Freezing one spin at a time: a lower bound for a 16-site piece of the square lattice in the Hubbard model

The sites, with one orbital each, lie on a square grid:

         1   2
 3   4   5   6   7   8
 9  10  11  12  13  14
        15  16

The 22 nearest-neighbour bonds are 1–2, 3–4–5–6–7–8, 9–10–11–12–13–14, 15–16, 1–5, 2–6, 3–9, 4–10, 5–11, 6–12, 7–13, 8–14, 11–15 and 12–16. The Hamiltonian is H = −Σ tᵢⱼhᵢⱼ + U Σ nᵢ↑nᵢ↓, where hᵢⱼ = Σσ (c†ᵢσ cⱼσ + h.c.) hops along a bond. The hopping tᵢⱼ is −0.2 on the diagonals 1–4, 1–6, 2–5, 2–7, 3–10, 4–9, 4–11, 5–10, 5–12, 6–11, 6–13, 7–12, 7–14, 8–13, 10–15, 11–16, 12–15 and 13–16, and 1 on the other bonds, with U = 6.

We bound E₀, the lowest energy of this finite lattice model with 16 electrons, from below using only 16×16 matrices.

Bounds are rounded outwards (lower ones down, upper ones up), unless marked “about”. Gaps and percentages come from the printed numbers.

The one-electron levels are −2.6105, −2.0238, −1.6856, −1.6417, −0.9617, −0.7505, −0.6862, −0.5523, −0.0936, 0.1823, 0.3595, 0.6456, 1.8063, 1.8791, 2.5465 and 3.5865, so 16 free electrons close a shell below a gap of 0.4587. Minimizing the one-body part and the interaction separately gives about −21.82. From above, the best determinant found, which breaks spin symmetry with |n↑ − n↓| up to 0.90, gives −6.753 and a matrix-product state of bond dimension 200 gives E₀ ≤ −8.029, a correlation energy of 1.276.

Every multiplet has a state with eight electrons of each spin. Write H = H↑ + H↓, where H↑ has the up spins' one-body terms and half of the interaction. The down electrons don't move in H↑ (a Falicov–Kimball model), so its minimum is found by freezing them on eight sites, raising those by 3, and filling the lowest eight levels. H↓ has the same minimum. There are 12,870 patterns, in 3,270 symmetry classes, and all were bounded in interval arithmetic in 0.2 s. These are the lowest eight and the highest two. A bond is cut if just one of its ends holds a frozen electron.

frozen on | equivalent patterns | nearest-neighbour bonds cut | moving electrons there | energy ≥
{2, 3, 5, 7, 10, 12, 14, 15} | 2 | 22 | 0.97 | −5.1351
{2, 3, 5, 8, 10, 12, 13, 15} | 4 | 20 | 0.95 | −4.8510
{1, 4, 6, 8, 9, 11, 13, 15} | 4 | 20 | 0.96 | −4.8349
{2, 3, 5, 7, 8, 10, 12, 15} | 4 | 20 | 0.94 | −4.7843
{2, 3, 5, 7, 9, 12, 14, 15} | 4 | 19 | 0.98 | −4.7590
{2, 3, 5, 6, 8, 10, 13, 15} | 4 | 18 | 1.02 | −4.6888
{1, 3, 5, 6, 8, 10, 13, 15} | 4 | 18 | 1.02 | −4.6824
{1, 2, 3, 7, 10, 12, 14, 15} | 4 | 18 | 0.97 | −4.6495
{1, 3, 4, 5, 9, 10, 11, 13} | 4 | 7 | 1.36 | −2.8852
{4, 5, 6, 7, 10, 11, 12, 13} | 1 | 8 | 0.88 | −2.7407

With {2, 3, 5, 7, 10, 12, 14, 15} frozen, the filled levels are −1.457, −0.978, −0.754, −0.727, −0.501, −0.312, −0.262 and −0.144, and the next is 2.562. No pattern cuts more than its 22 bonds. Before rounding, the filled levels add up to the table's first energy, so E₀ ≥ 2×(−5.1351) = −10.2702. That closes 84% of the distance from −21.82 to the upper bound and leaves 176% of the correlation energy.

Nothing yet makes the frozen and the moving electrons share one density, as the two spins do at Sᶻ = 0 in any multiplet. Adding Σ wᵢ(nᵢ↑ − nᵢ↓) to H↑ and subtracting it from H↓ leaves H unchanged, and keeps the halves mirror images. A moving electron now pays wᵢ and a frozen one −wᵢ. The table gives mean densities per spin and site for the pattern above, each rounded on its own, and tuned values of w, with w₁ = 0.

equivalent sites | frozen | moving | trial state | w
1, 2, 15, 16 | 1/2 | 0.50 | 0.50 | 0
3, 8, 9, 14 | 1/2 | 0.50 | 0.50 | −0.04
4, 7, 10, 13 | 1/2 | 0.50 | 0.50 | −0.02
5, 6, 11, 12 | 1/2 | 0.51 | 0.50 | 0.18

lowest patterns now | bonds cut | filled levels' sum ≥ | Σw over the pattern | energy ≥
{2, 3, 5, 7, 10, 12, 14, 15} | 22 | −4.8923 | 0.24 | −5.1323
{1, 4, 6, 8, 9, 11, 12, 15} | 17 | −4.4357 | 0.44 | −4.8757
{1, 3, 5, 6, 8, 10, 12, 15} | 17 | −4.4270 | 0.44 | −4.8670
{2, 3, 5, 6, 10, 12, 14, 15} | 17 | −4.4113 | 0.44 | −4.8513
{2, 3, 5, 8, 10, 12, 13, 15} | 20 | −4.6108 | 0.24 | −4.8508
{2, 4, 5, 7, 9, 11, 12, 14} | 18 | −4.4249 | 0.42 | −4.8449

So E₀ ≥ 2×(−5.1323) = −10.2646, and the gap shrinks by 0.2%, to 175% of the correlation energy. For other U and electron numbers N the same steps give:

U | N | a lowest pattern at w = 0 | bonds cut | E₀ ≥ | with tuned w | E₀ ≤ (determinant)
−4 | 16 | {2, 3, 5, 7, 10, 12, 14, 15} | 22 | −44.577 | −44.568 | −41.307
0.5 | 16 | {2, 3, 5, 7, 10, 12, 14, 15} | 22 | −19.983 | −19.979 | −19.821
2 | 16 | {2, 3, 5, 7, 10, 12, 14, 15} | 22 | −15.978 | −15.973 | −14.011
4 | 16 | {2, 3, 5, 7, 10, 12, 14, 15} | 22 | −12.577 | −12.568 | −9.304
8 | 16 | {2, 3, 5, 7, 10, 12, 14, 15} | 22 | −8.609 | −8.605 | −5.241
16 | 16 | {2, 3, 5, 7, 10, 12, 14, 15} | 22 | −5.062 | −5.061 | −2.715
6 | 10 | {1, 2, 8, 14, 15} | 6 | −15.117 | −14.399 | −11.041
6 | 12 | {1, 2, 3, 9, 15, 16} | 6 | −14.813 | −13.954 | −10.229
6 | 14 | {1, 2, 3, 7, 9, 14, 15} | 11 | −13.070 | −12.414 | −8.579
6 | 18 | {1, 4, 5, 6, 8, 9, 11, 12, 13} | 14 | −0.932 | −0.843 | 2.850
6 | 20 | {2, 3, 4, 5, 6, 11, 12, 13, 14, 15} | 10 | 8.523 | 8.888 | 12.590
6 | 22 | {2, 3, 4, 5, 6, 7, 8, 9, 11, 12, 13} | 9 | 19.237 | 19.463 | 23.239